Casimir bounds for Cr₇Mn₇ as a rhombic dodecahedron

Sites 1, 6, 8, 9, 10, 11, 13 are Cr³⁺ (s = 3/2); sites 2, 3, 4, 5, 7, 12, 14 are Mn²⁺ (s = 5/2). H = Σ J Sᵢ·Sⱼ over 24 bonds (model values, cm⁻¹):
J = 12 on 1–2, 1–4, 2–13, 4–11, 5–6, 5–10, 6–7, 7–8, 8–14, 10–14, 11–12, 12–13
J = 6 on 1–6, 6–9, 8–9, 8–13, 9–10, 10–11
J = 1 on 2–3, 2–7, 3–4, 3–12, 4–5, 12–14
Bound E₀, the lowest of its 4.6×10⁹ energies, by splitting H into solvable pieces.

Bounds, including those in the coupled state's steps, are rounded outwards (lower ones down, upper ones up). Gaps, the slack and its shares come from the printed numbers.

If H is a sum of pieces, E₀ is at least the sum of their lowest eigenvalues. S(A) sums the spins on the sites A, so S(A)² = Σ s(s+1) + 2Σ Sᵢ·Sⱼ. Two such spins of sizes a and b, coupled to c (written a ⊗ b → c), have S(A)·S(B) = [c(c+1) − a(a+1) − b(b+1)]/2. Images are under the 6 symmetries generated by (1 11)(2 12)(6 10)(7 14) and (2 4)(5 7)(8 10)(11 13).

Minimizing each bond, E₀ ≥ −12×12×(3/2)×(5/2 + 1) − 6×6×(3/2)×(3/2 + 1) − 6×(5/2)×(5/2 + 1) = −943.5. That would need S₂·S(1,3,7,13) = −2×5.25 − 2×8.75 = −28, below its minimum −22.5.

A star is a site with some of its neighbours. A linear program shares the couplings among stars:
  S₂·S(1,3,7,13) ≥ −(5/2)×(8 + 1) = −22.5; likewise S₄·S(1,3,5,11) and S₁₂·S(3,11,13,14)
  6 S₆·S(1,5,7,9) ≥ −6×(3/2)×(8 + 1) = −81; likewise S₈·S(7,9,13,14) and S₁₀·S(5,9,11,14)
  11 S₁·S(2,4) ≥ −11×(3/2)×(5 + 1) = −99; likewise S₁₁·S(4,12) and S₁₃·S(2,12)
  6 S₆·S(5,7) ≥ −6×(3/2)×(5 + 1) = −54; likewise S₈·S(7,14) and S₁₀·S(5,14)
Pairs in several pieces get their full J: 11 + 1 = 12 on 1–2; 2×6 = 12 on 5–6 (and pairs equivalent by symmetry). So E₀ ≥ −3×22.5 − 3×81 − 3×99 − 3×54 = −769.5. Bicliques such as S(1,3)·S(2,4) gain nothing.

Any state's mean energy bounds E₀ from above. A collinear state with 2, 4, 6, 8, 10, 12 down satisfies every bond and gives −12×45 − 6×13.5 − 6×6.25 = −658.5. In a coupled state Sᵢ acts as gᵢS(A) (projection theorem), with g = 1 at first. Joining A to B adds the energy K times the product S(A)·S(B), where K = Σ J gᵢgⱼ over the bonds between them:
  Align S(1,13) to 3: g = 1/2.
  Align S(4,12) to 5: g = 1/2.
  Align S(5,9,14) to 13/2: g = 3/13 for s = 3/2 and 5/13 for s = 5/2.
  S(4,12) with S₁₁, 5 ⊗ 3/2 → 7/2: product (15.75 − 30 − 3.75)/2 = −9, K = 2×12×(1/2) = 12, energy −108; g scales by (30 − 9)/15.75 = 4/3 and −1/3.
  S(5,9,14) with S₁₀, 13/2 ⊗ 3/2 → 5: product (30 − 48.75 − 3.75)/2 = −11.25, K = 2×12×(5/13) + 6×(3/13) = 138/13, energy −3105/26; g scales by (48.75 − 11.25)/30 = 5/4 and −1/4.
  S(5,9,10,14) with S₇, 5 ⊗ 5/2 → 15/2: product (63.75 − 30 − 8.75)/2 = 12.5, K = 0, energy 0; g scales by (30 + 12.5)/63.75 = 2/3 and 1/3.
  S(5,7,9,10,14) with S₈, 15/2 ⊗ 3/2 → 6: product (42 − 63.75 − 3.75)/2 = −12.75, K = 12×(1/3) + 6×(5/26) + 12×(25/78) = 9, energy −114.75; g scales by (63.75 − 12.75)/42 = 17/14 and −3/14.
  S₂ with S(4,11,12), 5/2 ⊗ 7/2 → 6: product (42 − 8.75 − 15.75)/2 = 8.75, K = 0, energy 0; g scales by (8.75 + 8.75)/42 = 5/12 and 7/12.
  S(5,7,8,9,10,14) with S₆, 6 ⊗ 3/2 → 9/2: product (24.75 − 42 − 3.75)/2 = −10.5, K = 12×(425/1092) + 12×(17/42) + 6×(85/364) = 153/14, energy −114.75; g scales by (42 − 10.5)/24.75 = 14/11 and −3/11.
  S₃ with S(5…10,14), 5/2 ⊗ 9/2 → 7: product (56 − 8.75 − 24.75)/2 = 11.25, K = 0, energy 0; g scales by (8.75 + 11.25)/56 = 5/14 and 9/14.
  S(1,13) with S(2,4,11,12), 3 ⊗ 6 → 3: product (12 − 12 − 42)/2 = −21, K = 2×12×(5/12)×(1/2) + 2×12×(7/18)×(1/2) = 29/3, energy −203; g scales by (12 − 21)/12 = −3/4 and 7/4.
  S(1,2,4,11,12,13) with S(3,5…10,14), 3 ⊗ 7 → 4: product (20 − 12 − 56)/2 = −24, K > 2.5484, energy < −61.16.
So E₀ ≤ −108 − 3105/26 − 2×114.75 − 203 − 61.16 < −721.08, with S = 4.

method | certified E₀ | relative gap to −743.73
24 bonds | ≥ −943.50 | 27%
+ 98 stars | ≥ −769.50 | 3.5%
+ 12 bicliques | ≥ −769.50 | 3.5%
+ mixtures of S(A)², S(B)², S(A)·S(B) on pairs, ≤ 6 connected sites, stars or bicliques (0.5 s) | ≥ −769.50 | 3.5%
SDP, ⟨O†O⟩ ≥ 0 for O linear in the spins (25 moments, <0.1 s) | ≥ −1012.37 | 36%
SDP, O quadratic (836 moments, 1 s) | ≥ −744.84 | 0.15%
collinear | ≤ −658.50 | 11%
coupled | ≤ −721.08 | 3.0%
matrix-product state (80 multiplets kept, S = 4, 4 s) | ≤ −743.73 | 0

Uncertified ⟨Sᵢ·Sⱼ⟩, averaged over images, in the matrix-product state (coupled state in brackets): −4.38 (−4.32) on 1–2, −2.05 (−1.50) on 1–6, −6.37 (−5.97) on 2–3, −6.08 (−5.40) on 2–7, −4.33 (−4.22) on 5–6, −2.37 (−2.50) on 6–9. The last split's slack, −743.73 + 769.5 = 25.77, divides among its pieces by how far their means in that state (from unrounded correlations) exceed their minima:
piece | mean | minimum | share with images
11 S₁·S(2,4) | −96.33 | −99 | 31%
6 S₆·S(1,5,7,9) | −78.46 | −81 | 30%
6 S₆·S(5,7) | −51.92 | −54 | 24%
S₂·S(1,3,7,13) | −21.2 | −22.5 | 15%